Interstitial ordering on the pyrochlore lattice, with a hard core, V₂, V₃ and V₄

The infinite pyrochlore lattice has sites (0,0,0), (1,1,0), (1,0,1), (0,1,1), repeated with periods (2,2,0), (2,0,2) and (0,2,2), with metric R² = x² + y² + z². Each site has an occupation n = 0 or 1, and H = Σ V nᵢnⱼ, counting each pair once, with couplings labelled by symmetry class. No two particles may form a pair of class 1. The particles model guest atoms in the octahedral sites of a spinel framework, ignoring any lower symmetry of the host.

class | R² | example | pairs per site
1 | 2 | (0,0,0) to (1,1,0) | 3
2 | 6 | (0,0,0) to (2,−1,1) | 6
3 | 8 | (0,0,0) to (−2,2,0), no site at its midpoint | 3
4 | 10 | (0,0,0) to (−3,1,0) | 6

Bound the least energy per site E₀ at each filling θ from 0 to close packing, for (V₂, V₃, V₄) = (12, 1, −7), (10, 3, −1), (12, 8, 3), (3, 3, 1) and (5, 1, 4).

With spatial averages θ = ⟨n⟩ and P = ⟨nᵢnⱼ⟩, the energy per site is E = 6V₂P₂ + 3V₃P₃ + 6V₄P₄. An inequality that holds in every state of a small cluster can be averaged over all the cluster's symmetry images. That makes it a linear constraint on these moments in any configuration, periodic or not. Below, a, b, c, … are the values on a cluster's sites, in order, and brackets give the classes of their pairs. Coexisting domains of two structures attain the chord between their points (θ, E). Kanamori's method proves a chord to be E₀ by writing E minus the chord as a sum of nonnegative terms.

For (12, 1, −7), E = 72P₂ + 3P₃ − 42P₄. A search of periodic cells suggests these structures, with moments (θ, P₂, P₃, P₄):
I: the empty lattice; (0, 0, 0, 0); E = 0
II: particles only at (0,0,0), (2,2,0), (−1,3,0), (1,5,0), (1,−2,3), (−1,0,3), (2,1,3), (0,3,3), with periods (4,4,0), (4,−4,0), (2,0,6) (48-site cell); (1/6, 0, 0, 1/12); E = −7/2
III: particles only at (0,1,1), (1,4,1), with periods (2,0,2), (0,2,2), (2,2,−4) (8-site cell); (1/4, 1/24, 1/12, 1/12); E = −1/4

On the 6-site cluster a (0,−1,−1), b (3,0,−1), c (3,−1,0), d (0,0,0), e (1,1,0), f (1,0,1) [ad, bc, de, df, ef excluded; ae, af, be, cf in class 2; bf, ce in 3; ab, ac, bd, cd in 4], the integer N = a−b−c+d+e+f has ⟨N⟩ = 2θ and ⟨N²⟩ = 6θ − 4P₃ − 8P₄, so N(N−1) ≥ 0 gives L₁ = θ − P₃ − 2P₄ ≥ 0.
Chord I–II is exact, as E + 21θ = 21L₁ + 72P₂ + 24P₃ ≥ 0.
On the 6-site cluster a (1,1,0), b (2,2,0), c (1,0,1), d (0,1,1), e (2,0,2), f (0,2,2) [ab, ac, ad, cd, ce, df excluded; ae, af, bc, bd, cf, de in 2; be, bf, ef in 3], N = a+b+c+d+e+f has ⟨N⟩ = 6θ and ⟨N²⟩ = 6θ + 12P₂ + 6P₃, so (N−1)(N−2) ≥ 0 gives L₂ = 1 − 6θ + 6P₂ + 3P₃ ≥ 0.
On a (1,1,0), b (2,2,0), c (1,0,1), d (0,1,1), e (3,2,1), f (2,0,2), g (3,1,2) [ab, ac, ad, be, cd, cf, eg, fg excluded; ae, af, bc, bd, bg, cg, df, ef in 2; ag, bf, ce in 3; de, dg in 4], N = a+b+c+d+e+f+g has ⟨N⟩ = 7θ and ⟨N²⟩ = 7θ + 16P₂ + 6P₃ + 4P₄, so (N−1)(N−2) ≥ 0 gives L₃ = 1 − 7θ + 8P₂ + 3P₃ + 2P₄ ≥ 0.
Chord II–III is exact, as E − (39θ − 10) = 27L₁ + 4L₂ + 6L₃ ≥ 0.
On the regular tetrahedron a (0,0,0), b (1,1,0), c (1,0,1), d (0,1,1) [all pairs excluded], only one particle fits, so L₄ = 1 − 4θ ≥ 0.
Also 1/4 − θ = (1/4)L₄, so III is close-packed.

So at chemical potential μ the ground state has θ = 1/6 for −21 < μ < 39. A linear program at fixed θ also bounds E₀, starting from the range that the one-site moment leaves each term alone (Fréchet's inequalities). The table gives its bound at the θ of II and III as larger clusters are admitted, and the worst gap there, relative to |E| = 7/2 of II.

θ | 1/6 | 1/4 | gap
each term alone (Fréchet) | −7 | −21/2 | 293%
plus L on ≤ 4 sites | −7 | −21/2 | 293%
plus L on ≤ 6 sites | −7/2 | −5/4 | 29%
plus L on ≤ 7 sites | −7/2 | −1/4 | 0

For (10, 3, −1), E = 60P₂ + 9P₃ − 6P₄. The candidates are:
I: θ = 0, E = 0
II: θ = 1/6, E = −1/2
IV: particles only where x + y − z ≡ 2 mod 4 (4-site cell); (1/4, 0, 1/4, 0); E = 9/4

Chord I–II is exact, as E + 3θ = 3L₁ + 60P₂ + 12P₃ ≥ 0.
Chord II–IV is exact, as E − (33θ − 6) = 9L₁ + 6L₃ + 12P₂ ≥ 0.
So θ = 1/6 for −3 < μ < 33. At θ = 1/4 the linear program's bound, with Fréchet's inequalities always kept, drops from 9/4 to 0 without L₁ and 5/4 without L₃. No other single L matters there.

For (12, 8, 3), E = 72P₂ + 24P₃ + 18P₄. The candidates are:
I: θ = 0, E = 0
V: particles only where 5x + 3y + z ≡ 2 mod 12 (12-site cell); (1/12, 0, 0, 0); E = 0
II: θ = 1/6, E = 3/2
IV: θ = 1/4, E = 6

Chord I–V is exact, as E = 72P₂ + 24P₃ + 18P₄ ≥ 0.
On a (1,1,0), b (2,2,0), c (1,0,1), d (0,1,1), e (3,2,1), f (2,3,1), g (2,0,2), k (3,1,2), l (0,2,2), m (1,3,2), o (2,1,3), p (1,2,3) [18 pairs excluded; ae, af, ag, al, bc, bd, bk, bm, ck, cl, co, dg, dm, dp, eg, em, eo, fk, fl, fp, gp, kp, lo, mo in 2; ak, am, bg, bl, ce, cp, df, do, ep, fo, gl, km in 3; ao, ap, bo, bp, cf, cm, de, dk, el, fg, gm, kl in 4], N = a+b+c+d+e+f+g+k+l+m+o+p has ⟨N⟩ = 12θ and ⟨N²⟩ = 12θ + 48P₂ + 24P₃ + 24P₄, so (N−1)(N−2) ≥ 0 gives L₅ = 1 − 12θ + 24P₂ + 12P₃ + 12P₄ ≥ 0.
Chord V–II is exact, as E − (18θ − 3/2) = (3/2)L₅ + 36P₂ + 6P₃ ≥ 0.
On a (1,1,0), b (2,2,0), c (1,0,1), d (0,1,1), e (3,2,1), f (2,3,1), g (2,0,2), k (3,1,2) [ab, ac, ad, be, bf, cd, cg, ef, ek, gk excluded; ae, af, ag, bc, bd, bk, ck, dg, eg, fk in 2; ak, bg, ce, df in 3; cf, de, dk, fg in 4], N = a+b+c+d+e+f+g+k has ⟨N⟩ = 8θ and ⟨N²⟩ = 8θ + 20P₂ + 8P₃ + 8P₄, so (N−1)(N−2) ≥ 0 gives L₆ = 1 − 8θ + 10P₂ + 4P₃ + 4P₄ ≥ 0.
Chord II–IV is exact, as E − (54θ − 15/2) = (9/2)L₁ + (3/2)L₃ + 6L₆ ≥ 0.
So θ = 1/12 for 0 < μ < 18 and θ = 1/6 for 18 < μ < 54. At θ = 1/4 the linear program's bound drops from 6 to 71/12 without L₃. No other single L matters there.

For (3, 3, 1), E = 18P₂ + 9P₃ + 6P₄. The candidates are:
I: θ = 0, E = 0
V: θ = 1/12, E = 0
II: θ = 1/6, E = 1/2
III: θ = 1/4, E = 2

Chord I–V is exact, as E = 18P₂ + 9P₃ + 6P₄ ≥ 0.
Chord V–II is exact, as E − (6θ − 1/2) = (1/2)L₅ + 6P₂ + 3P₃ ≥ 0.
On the sites of L₅, N = a+b+c+d+e+f+g+k+l+m+o+p has ⟨N⟩ = 12θ and ⟨N²⟩ = 12θ + 48P₂ + 24P₃ + 24P₄, so (N−2)(N−3) ≥ 0 gives L₇ = 1 − 8θ + 8P₂ + 4P₃ + 4P₄ ≥ 0.
Chord II–III is exact, as E − (18θ − 5/2) = L₂ + (3/2)L₇ ≥ 0.
So θ = 1/12 for 0 < μ < 6 and θ = 1/6 for 6 < μ < 18. At θ = 1/4 the linear program's bound drops from 2 to 15/8 without L₂ and 7/4 without L₇. No other single L matters there.

For (5, 1, 4), E = 30P₂ + 3P₃ + 24P₄. The candidates are:
I: θ = 0, E = 0
V: θ = 1/12, E = 0
VI: particles only where 5x + 3y + z ≡ 2, 6 mod 12 (12-site cell); (1/6, 0, 1/12, 0); E = 1/4
IV: θ = 1/4, E = 3/4

Chord I–V is exact, as E = 30P₂ + 3P₃ + 24P₄ ≥ 0.
Chord V–VI is exact, as E − (3θ − 1/4) = (1/4)L₅ + 24P₂ + 21P₄ ≥ 0.
Chord VI–IV is exact, as E − (6θ − 3/4) = (3/4)L₇ + 24P₂ + 21P₄ ≥ 0.
So θ = 1/12 for 0 < μ < 3 and θ = 1/6 for 3 < μ < 6.

The searches whose results were kept took 0.3 s, with candidate clusters and inequalities already listed.